The monomer–dimer gas on a three-dimensional net with coordination 4

The infinite net has sites A, B and C in each cell (r₁,r₂,r₃). The bonds are A–B, A–B(−1,0,0), A–C, A–C(0,0,−1), B–C, B–C(0,−1,0) and their translates, where a bare letter means cell 0. Dimers cover bonds, no two sharing a site, with activity z = 1. Bound the pressure p = lim (ln Z)/N per site.

Bounds are rounded outwards (lower ones down, upper ones up). Gaps and percentages come from the printed numbers.

By Heilmann–Lieb the matching polynomial's roots are real, with squares x ≤ 4(4 − 1) = 12. So p is the mean of g(x) = ½ ln(1 + x), whose derivatives alternate in sign. By Godsil, ⟨xᵏ⟩ counts closed walks of length 2k on the tree of self-avoiding paths.

From any site, the paths of 1, 2, … steps number 4, 12, 34, 98, 282, and the closed walks of 2, 4, … steps 4, 4² + 4×3 = 28, 4³ + 2×4×12 + 4×3² + 34 = 230, then 2044 and 19054.
With one ring of 3 bonds per cell, the mean first departs from that on the tree of all non-reversing paths at k = 3: 232 − 6×1/3 = 230.

For k = 0, 1, …, the moments mₖ = ⟨xᵏ⟩ begin 1, 4, 28, 230, 2044, 19054, 183474, 1808860. The means of (12 − x)xᵏ begin 8, 20, 106, 716, 5474, 45174.

A Gauss, Radau or Lobatto rule replaces the spectrum by a few weighted nodes with the same moments up to order K, fixing none, one or both ends of x's range as nodes. The others are the roots of a polynomial that is orthogonal under the weight which vanishes at those ends. The rule integrates a Hermite interpolant of g, whose remainder has one sign, so rules with a node at 0 give lower bounds and the others upper bounds.
K = 1: Lobatto gives (2/3) g(0) + (1/3) g(12), so p ≥ 0.427.
   Gauss gives g(4), so p ≤ 0.805.
K = 2: Radau gives (3/7) g(0) + (4/7) g(7), so p ≥ 0.594.
   Radau gives (16/19) g(5/2) + (3/19) g(12) ≈ 0.5275 + 0.2025, so p ≤ 0.730.
K = 3: Lobatto gives (56/159) g(0) + 0.5632 g(53/10) + (17/201) g(12) ≈ 0 + 0.518 + 0.108, so p ≥ 0.626.
   Gauss, from the roots of 6x² − 59x + 68, gives (27/43) g(4/3) + (16/43) g(17/2) ≈ 0.266 + 0.419, so p ≤ 0.685.
K = 4: Radau, from the roots of 34x² − 434x + 1083, gives (299/1083) g(0) + 0.4660 g(3.402) + 0.25789 g(9.3625) ≈ 0 + 0.345 + 0.301, so p ≥ 0.646.
   Radau, from the roots of 112x² − 902x + 771, gives 0.5440 g(0.9721) + 0.4068 g(7.081) + (299/6075) g(12) ≈ 0.185 + 0.425 + 0.063, so p ≤ 0.673.
K = 5: Lobatto, from the roots of 771x² − 8396x + 16897, gives 0.2416 g(0) + 0.42298 g(2.6644) + 0.3053 g(8.225) + 0.03015 g(12) ≈ 0 + 0.2747 + 0.3392 + 0.0387, so p ≥ 0.652.
   Gauss, from the roots of 299x³ − 4684x² + 18053x − 9830, gives 0.4495 g(0.6494) + 0.3640 g(5.111) + 0.1865 g(9.905) ≈ 0.1125 + 0.3294 + 0.2228, so p ≤ 0.665.
K = 6: Radau, from the roots of 4915x³ − 91166x² + 477631x − 612937, gives 0.2033 g(0) + 0.36333 g(1.9045) + 0.29348 g(6.3787) + 0.13989 g(10.265) ≈ 0 + 0.19370 + 0.29327 + 0.16939, so p ≥ 0.6563.
   Radau, from the roots of 24491x³ − 336988x² + 1102799x − 483851, gives 0.404045 g(0.5175) + 0.342537 g(4.2414) + 0.234376 g(9.0008) + 0.0190423 g(12) ≈ 0.08426 + 0.28372 + 0.26984 + 0.02442, so p ≤ 0.6623.

Gaps are relative to the last row's midpoint, p ≈ 0.659, and some odd K are skipped.
K | p ≥ | p ≤ | gap/p
6 | 0.6563 | 0.6623 | 0.91%
7 | 0.6575 | 0.6605 | 0.46%
8 | 0.6584 | 0.6600 | 0.24%
10 | 0.65896 | 0.65934 | 0.058%
12 | 0.659096 | 0.659195 | 0.015%
14 | 0.659129 | 0.659157 | 0.0042%
16 | 0.6591385 | 0.6591459 | 0.0011%
These rules and 16 exact moments took 2 s. The Mayer series begins 2 − 7 + 115/3 − 511/2 ≈ −222.2, with growing terms. At K = 8, knowing only x ≤ 24 gives p ≤ 0.6603, and having no ceiling p ≤ 0.6605, which multiply the gap by 1.2 and 1.3.

The covered share of the sites is ρ = ⟨zx/(1 + zx)⟩. Its derivatives in x alternate too, and the rules without the top node are Padé approximants. These are the first few.
ρ ≤ 4z/(1 + 4z) = 0.8000
ρ ≥ 4z/(1 + 7z) = 0.5000
ρ ≤ (24z + 68z²)/(6 + 59z + 68z²) ≤ 0.6918
ρ ≥ (136z + 784z²)/(34 + 434z + 1083z²) ≥ 0.5931
ρ ≤ (1196z + 10364z² + 9830z³)/(299 + 4684z + 18053z² + 9830z³) ≤ 0.6509
K = 16 gives 0.630978 ≤ ρ ≤ 0.631051. The Bethe approximation, which ignores rings, gives p ≈ 0.6614, and that lies 0.34% of p above the upper bound. As z → ∞, the upper rule for ½⟨ln x⟩ puts the entropy of close-packed dimers at most 0.3117 per site, where the Brègman–Kahn–Lovász bound ln(4!)/8 is 0.3973.